A Delsarte–Yudin test of the axes through an eigenspace embedding of the Clebsch graph as a ground state of 1/r on ℝP⁹

N = 16 undirected axes in ℝ¹⁰ act as classical particles. Two at an angle θ have the distance r = sin θ. The energy E sums 1/r over all 120 pairs, and E₀ is its minimum. The candidate is the axes through the vertices of the Clebsch graph, which is distance-regular with intersection array {5, 4; 1, 2}, projected on the eigenspace 1 of its adjacency matrix and normalized.

Bounds are rounded outwards (lower ones down, upper ones up).

A vertex has 5, 10 others at graph distances 1, 2. The eigenvalue equation for the inner products t_i at distance i reads 5t₁ = 1, 1 + 4t₂ = t₁, so they are 1/5, −1/5. Their squares sum to 8/5 over all vertices, which confirms the dimension 16/(8/5) = 10. For axes these inner products are squared.

With t = cos²θ, a pair has f(t) = 1/(1 − t)^(1/2). The zonal polynomials of ℝP⁹ are P₁ = (10t − 1)/9, P₂ = (56t² − 24t + 1)/33, P₃ = (1344t³ − 1120t² + 210t − 5)/429, … Decimals are calculated from unrounded values, and then rounded.
t | partners n | f | P₁ | P₂ | P₃
1/25 | 15 | 1.020620726 | −1/15 | 27/6875 | 8823/2234375
So E/N = ½ Σ n f = 7.65465545. The candidate's structure factors S_k = 1 + Σ n P_k are S₁ = 0, S₂ = 1456/1375, S₃ = 473344/446875, so it's a 1-design. Any configuration's S_k are sums of squares, and for h = Σ c_k P_k,
2E/N = 16c₀ − h(1) + Σ n (f − h) + Σ_(k≥1) c_k S_k.
A bound needs h ≤ f and c₁, c₂, … ≥ 0.

Equality needs h to touch f at the candidate's value of t, tangentially. That takes degree 1, which the design's strength covers. At t = 1/25, f = 1.020620726 and f′ = 0.5315732949, so the tangent is h = 1.052515124 + 0.4784159654 P₁. The slack f − h = (t − 1/25)² f⁽²⁾(ξ)/2 is nonnegative, like every derivative of f.

Hence E₀/N ≥ (16c₀ − h(1))/2 ≈ (16 × 1.052515124 − 1.530931089)/2. Both slack sums vanish exactly on the candidate, so it is a ground state, and 7.654655 ≤ E₀/N ≤ 7.654656. Newton's products have no negative coefficient on P₁, P₂, …, so the proof works for every f with nonnegative derivatives: the candidate is universally optimal in Cohn and Kumar's sense.